Casimir bounds for spins 1/2 and 1 on a gyroelongated square pyramid

Sites 1, 2, 3, 4, 9 have spin s = 1; sites 5, 6, 7, 8 have spin s = 1/2. H = Σ J Sᵢ·Sⱼ over 20 bonds:
J = 4 on 1–2, 1–4, 1–9, 2–3, 2–9, 3–4, 3–9, 4–9, 5–6, 5–8, 6–7, 7–8
J = 3 on 1–5, 1–6, 2–6, 2–7, 3–7, 3–8, 4–5, 4–8
Bound E₀, the lowest of its 3888 energies, by splitting H into solvable pieces.

Bounds are rounded outwards (lower ones down, upper ones up). Gaps, the slack and its shares come from the printed numbers.

If H is a sum of pieces, E₀ is at least the sum of their lowest eigenvalues. S(A) sums the spins on the sites A, so S(A)² = Σ s(s+1) + 2Σ Sᵢ·Sⱼ. Two such spins of sizes a and b, coupled to c (written a ⊗ b → c), have S(A)·S(B) = [c(c+1) − a(a+1) − b(b+1)]/2. Images are under the 8 symmetries generated by (2 4)(5 6)(7 8) and (1 2 3 4)(5 6 7 8).

Minimizing each bond, E₀ ≥ −8×4×1×(1 + 1) − 8×3×(1/2)×(1 + 1) − 4×4×(1/2)×(1/2 + 1) = −100. That would need S₁·S(2,4,5,6,9) = −3×2 − 2×1 = −8, below its minimum −5.

A star is a site with some of its neighbours. A linear program shares the couplings among stars:
  2 S₁·S(2,4,5,6,9) ≥ −2×1×(4 + 1) = −10; likewise S₂·S(1,3,6,7,9), S₃·S(2,4,7,8,9) and S₄·S(1,3,5,8,9)
  2 S₉·S(1,2,3,4) ≥ −2×1×(4 + 1) = −10
  S₅·S(1,6,8) ≥ −(1/2)×(2 + 1) = −1.5 [8 images]
Pairs in several pieces get their full J: 2×2 = 4 on 1–2, 1–9; 2 + 1 = 3 on 1–5; 4×1 = 4 on 5–6 (and pairs equivalent by symmetry). So E₀ ≥ −4×10 − 10 − 8×1.5 = −62. No weights do better: ⟨Sᵢ·Sⱼ⟩ = −1.375 on 1–2, 1–4, 2–3, 3–4; −0.5 on 1–5, 1–6, 2–6, 2–7, 3–7, 3–8, 4–5, 4–8, 5–6, 5–8, 6–7, 7–8; −1.25 on 1–9, 2–9, 3–9, 4–9 obeys all such inequalities at this energy. But it makes S(1,2,9)² = 6 + 2×(−1.375 − 2×1.25) = −1.75, below its minimum 0.

Adding triangles:
  S₅·S(1,6,8) ≥ −(1/2)×(2 + 1) = −1.5 [8 images]
  S(1,2,6)² ≥ (1/2)×(3/2) = 0.75; likewise S(1,4,5)², S(2,3,7)² and S(3,4,8)²
  S(1,2,9)² ≥ 0; likewise S(1,4,9)², S(2,3,9)² and S(3,4,9)²
Pairs in several pieces get their full J: 2×2 = 4 on 1–2, 1–9; 2 + 1 = 3 on 1–5; 4×1 = 4 on 5–6 (and pairs equivalent by symmetry). Subtract the squares' s(s+1) terms, 4×0.75 + 20×2 = 43. So E₀ ≥ −8×1.5 + 4×0.75 − 43 = −52. Bicliques such as S(1,3)·S(2,4,9) gain nothing.

S(A)², S(B)² and S(A)·S(B) commute, so mixed pieces are solvable too, bonded or not:
  0.35 S(1,2,3,4)·S(5,6,7,8) + 0.875 S(5,6,7,8)² is least at 4 ⊗ 1 → 3: 0.35×(−5) + 0.875×2 = 0
  1.65 S₁·S(2,4,5,6,9) + 0.275 S(2,4,5,6,9)² is least at 1 ⊗ 3 → 2: 1.65×(−4) + 0.275×12 = −3.3 [4 images]
  1.25 S₉·S(1,2,3,4) + 0.35 S(1,2,3,4)² is least at 1 ⊗ 1 → 0: 1.25×(−2) + 0.35×2 = −1.8
  −1.1 S₉·S(5,6,7,8) + 0.625 S(5,6,7,8)² is least at 1 ⊗ 0 → 1: −1.1×0 + 0.625×0 = 0
  −0.9 S₁·S(3,7,8) + 0.225 S(3,7,8)² is least at 1 ⊗ 2 → 3: −0.9×2 + 0.225×6 = −0.45 [4 images]
  −3 S₅·S₇ ≥ −3×(1/2)×(1/2) = −0.75; likewise S₆·S₈
Pairs in several pieces get their full J: 2×1.65 + 0.7 = 4 on 1–2; 0.7 + 2×0.55 − 2×0.9 = 0 on 1–3; 1.65 + 0.55 + 0.45 + 0.35 = 3 on 1–5; 0.55 + 0.35 − 0.9 = 0 on 1–7; 1.65 + 1.25 + 2×0.55 = 4 on 1–9; 1.75 + 1.25 + 0.55 + 0.45 = 4 on 5–6; 1.75 + 1.25 − 3 = 0 on 5–7; 2×0.55 − 1.1 = 0 on 5–9 (and pairs equivalent by symmetry). Subtract the squares' s(s+1) terms, 5.6×2 + 10×0.75 = 18.7. So E₀ ≥ −4×3.3 − 1.8 − 4×0.45 − 2×0.75 − 18.7 = −37.

Any state's mean energy bounds E₀ from above. A collinear state with 2, 4, 5, 7 down frustrates 1–6, 1–9, 2–7, 3–8, 3–9, 4–5 and gives −6×4 − 4×1.5 − 4×1 + 4×1.5 + 2×4 = −20. In a coupled state Sᵢ acts as gᵢS(A) (projection theorem), with g = 1 at first. Joining A to B adds the energy K times the product S(A)·S(B), where K = Σ J gᵢgⱼ over the bonds between them:
  Align S(1,3) to 2: g = 1/2.
  Align S(2,4) to 2: g = 1/2.
  Align S(5,7) to 1: g = 1/2.
  Align S(6,8) to 1: g = 1/2.
  S(2,4) with S₉, 2 ⊗ 1 → 2: product (6 − 6 − 2)/2 = −1, K = 2×4×(1/2) = 4, energy −4; g scales by (6 − 1)/6 = 5/6 and 1/6.
  S(1,3) with S(2,4,9), 2 ⊗ 2 → 0: product (0 − 6 − 6)/2 = −6, K = 4×4×(5/12)×(1/2) + 2×4×(1/6)×(1/2) = 4, energy −24.
  S(5,7) with S(6,8), 1 ⊗ 1 → 0: product (0 − 2 − 2)/2 = −2, K = 4×4×(1/2)×(1/2) = 4, energy −8.
So E₀ ≤ −4 − 24 − 8 = −36, with S = 0.

method | certified E₀ | relative gap to −36.353
20 bonds | ≥ −100.000 | 175%
+ 159 stars | ≥ −62.000 | 71%
+ 12 triangles | ≥ −52.000 | 43%
+ 20 bicliques | ≥ −52.000 | 43%
13 pieces as above | ≥ −37.000 | 1.8%
SDP, ⟨O†O⟩ ≥ 0 for O linear in the spins (8 moments, <0.1 s) | ≥ −48.655 | 34%
SDP, O quadratic (92 moments, 0.1 s) | ≥ −36.689 | 0.92%
collinear | ≤ −20.000 | 45%
coupled | ≤ −36.000 | 0.97%
diagonalization (blocks ≤ 200, <0.1 s) | −36.354 to −36.353 | 0

Uncertified ⟨Sᵢ·Sⱼ⟩, averaged over images, in the ground state (coupled state in brackets): −1.235 (−1.250) on 1–2, −0.033 (0.000) on 1–5, −0.499 (−0.500) on 1–9, −0.489 (−0.500) on 5–6. The last split's slack, −36.353 + 37 = 0.647, divides among its pieces by how far their means in that state (from unrounded correlations) exceed their minima:
piece | mean | minimum | share with images
1.65 S₁·S(2,4,5,6,9) + 0.275 S(2,4,5,6,9)² | −3.231 | −3.3 | 43%
−0.9 S₁·S(3,7,8) + 0.225 S(3,7,8)² | −0.394 | −0.45 | 35%
−3 S₅·S₇ | −0.719 | −0.75 | 10%
−1.1 S₉·S(5,6,7,8) + 0.625 S(5,6,7,8)² | 0.036 | 0 | 6%
0.35 S(1,2,3,4)·S(5,6,7,8) + 0.875 S(5,6,7,8)² | 0.028 | 0 | 4%
1.25 S₉·S(1,2,3,4) + 0.35 S(1,2,3,4)² | −1.780 | −1.8 | 3%
Rounding makes the shares total 101%.

Diagonalization finds S = 0 for the ground state. It puts other total spins, led by 1, above −33.326, so at least 3.027 higher.